Ground-state bootstrap of two coupled Kerr oscillators with three-photon driving

Bosonic modes a and b have, with no cut-off on the number of quanta,
  H = a†²a² + 2a†a − 0.25(a†³ + a³) + b†²b² − b†b − 0.5(a†²b + b†a²).
Bound its lowest eigenvalue E₀ on both sides.

Bounds, including derived ones, are rounded outwards (lower ones down, upper ones up). Widths, growth factors and percentages come from the printed numbers.

H conserves a†a − b†b modulo 3. Means are taken in a ground state, averaged over all phase rotations that fix H and complex conjugation, so they are real. The equations of motion are
  [a, H] = 2a†a² − 0.75a†² − a†b + 2a
  [b, H] = 2b†b² − 0.5a² − b
Stationarity, ⟨[O, H]⟩ = 0, gives
  O = ab: 2⟨a†a²b⟩ + 2⟨b†ab²⟩ − 0.5⟨a³⟩ − 0.75⟨b†a²⟩ − ⟨b†²a⟩ + ⟨ab⟩ = 0
  O = a³: 6⟨a†a⁴⟩ − 2.25⟨a†²a²⟩ − 3⟨a†a²b⟩ + 12⟨a³⟩ − 4.5⟨a†a⟩ − 3⟨ab⟩ − 1.5 = 0
  O = b†a²: 4⟨a†b†a³⟩ − 2⟨b†²a²b⟩ + 0.5⟨a†²a²⟩ − 1.5⟨a†a²b⟩ − 2⟨a†b†ab⟩ + 7⟨b†a²⟩ − 1.5⟨ab⟩ − ⟨b†b⟩ = 0
No operator lowers the ground energy, so ⟨O†[H, O]⟩ ≥ 0:
  O = a: −2⟨a†²a²⟩ + 0.75⟨a³⟩ + ⟨b†a²⟩ − 2⟨a†a⟩ ≥ 0
  O = a†: 2⟨a†²a²⟩ − 0.75⟨a³⟩ − ⟨b†a²⟩ + 6⟨a†a⟩ + 2 ≥ 0
  O = b: −2⟨b†²b²⟩ + 0.5⟨b†a²⟩ + ⟨b†b⟩ ≥ 0
  O = b†: 2⟨b†²b²⟩ − 0.5⟨b†a²⟩ + 3⟨b†b⟩ − 1 ≥ 0
  O = a†a: 2.25⟨a³⟩ + 2⟨b†a²⟩ ≥ 0
  O = a†b: 2⟨a†²b†a²b⟩ − 2⟨a†b†²ab²⟩ + 0.5⟨a†b†a³⟩ − 0.75⟨b†a³b⟩ − ⟨b†²a²b⟩ + 7⟨a†b†ab⟩ − 2⟨b†²b²⟩ + 0.5⟨b†a²⟩ + 3⟨b†b⟩ ≥ 0

For a short certificate, H equals −1.18 + Σ v†Gv, where the positive pivots of G's Gaussian elimination show that it is a sum of squares:
  v = (b†b, a†a, 1), G = [0.978, −0.0299, −1.035295; −0.0299, 0.0116, 0.0318; −1.035295, 0.0318, 1.11341], pivots ≈ 0.98, 0.011, 0.017
    v†Gv = 0.0116a†²a² − 0.0598a†b†ab + 0.978b†²b² + 0.0752a†a − 1.09259b†b + 1.11341
  v = (a², b, a†), G = [0.9884, −0.171, −0.25; −0.171, 0.031, 0.0431; −0.25, 0.0431, 0.0648], pivots ≈ 0.99, 0.0014, 0.0016
    v†Gv = 0.9884a†²a² − 0.25(a†³ + a³) − 0.171(a†²b + b†a²) + 0.0648a†a + 0.0431(a†b† + ab) + 0.031b†b + 0.0648
  v = (b², a†b, a, b†), G = [0.022, 0, −0.0076, 0; 0, 0.0598, −0.329, 0.0076; −0.0076, −0.329, 1.86, −0.0431; 0, 0.0076, −0.0431, 0.00179], pivots ≈ 0.022, 0.060, 0.047, 7.9×10⁻⁴
    v†Gv = 0.0598a†b†ab + 0.022b†²b² − 0.329(a†²b + b†a²) + 1.86a†a − 0.0431(a†b† + ab) + 0.06159b†b + 0.00179
So E₀ ≥ −1.18. With squares only, the optimum has ⟨(b†b − 1)(b†b − 2)⟩ = −0.043, which no whole number of quanta allows. Imposing the sign of such products, near the mean numbers that diagonalization gives for the Kerr modes and their total, closes 12% of its distance from the best upper bound found below.

By themselves, squares O†O with O above degree 2 add nothing, since their leading terms can't cancel. They count in the rows that impose both ⟨O†O⟩ ≥ 0 and ⟨O†[H, O]⟩ ≥ 0, which do not use the products. The table has the least and greatest ⟨H⟩ that the constraints allow, for all O up to a degree, from exactly checked semidefinite duals. The width between them is relative to 0.858, the best upper bound's gain over the best coherent state, whose energy is about −0.25.

constraints | free moments | lower | upper | width | seconds
squares only | 13 | −1.1262 | none | — | 0.02
squares and such products | 13 | −1.1241 | none | — | 0.03
both, degree 2 | 22 | −1.1262 | −0.154 | 1.1 | 0.05
both, degree 3 | 52 | −1.1105 | −0.837 | 0.32 | 0.2
both, degree 4 | 95 | −1.108107163 | −1.10810704 | 1.4×10⁻⁷ | 2

A trial state with 30 oscillator states a mode gives E₀ ≤ −1.108107162. With constraints left out at degree 3, each bound's distance from the opposite end of the best interval, [−1.108107163, −1.108107162], grows by the factor in brackets:

restriction | lower | upper
O above degree 2 only annihilates | −1.123 (×6.2) | −0.173 (×3.4)
O above degree 2 has at most one creation operator | −1.1151 (×2.9) | −0.178 (×3.4)
no O above degree 2 mixes modes | −1.123 (×6.2) | −0.779 (×1.2)
⟨O†[H, O]⟩ ≥ 0 only to degree 2, stationarity kept | −1.1110 (×1.2) | −0.179 (×3.4)
⟨O†O⟩ only to degree 2 | −1.1261 (×7.5) | −0.728 (×1.4)

With ⟨H⟩ at most the trial state's energy, the constraints bound other means, beside uncertified values.

mean of | certified at degree 3 | an optimum with squares only
a†a | [0.0324, 0.0364] | 0.045
b†b | [0.990, 1.085] | 1.05
a†²a² | [0.0436, 0.0476] | 0.059
a†b† + ab | [0.1130, 0.1194] | 0.12
a†b†ab | [0.0124, 0.0170] | 0.051

The best coherent state, rounded to a = 0 and b = 0.7, gives E₀ ≤ −0.249. On the Fock states |0, 1⟩, |1, 2⟩, |2, 0⟩, |3, 1⟩, |5, 0⟩,
  H = [−1, 0, −0.5√2, −0.25√6, 0; 0, 2, 0, −√3, 0; −0.5√2, 0, 6, 0, −0.5√15; −0.25√6, −√3, 0, 11, −√5; 0, 0, −0.5√15, −√5, 30],
and the vector (1, 0.03, 0.1, 0.06, 0.01) gives E₀ ≤ −1.10713. The ratio ⟨a†²a²⟩/⟨a†a⟩² is in [32, 46], so the quanta are bunched. The covariance of a†a and b†b is negative, in [−0.028, −0.015].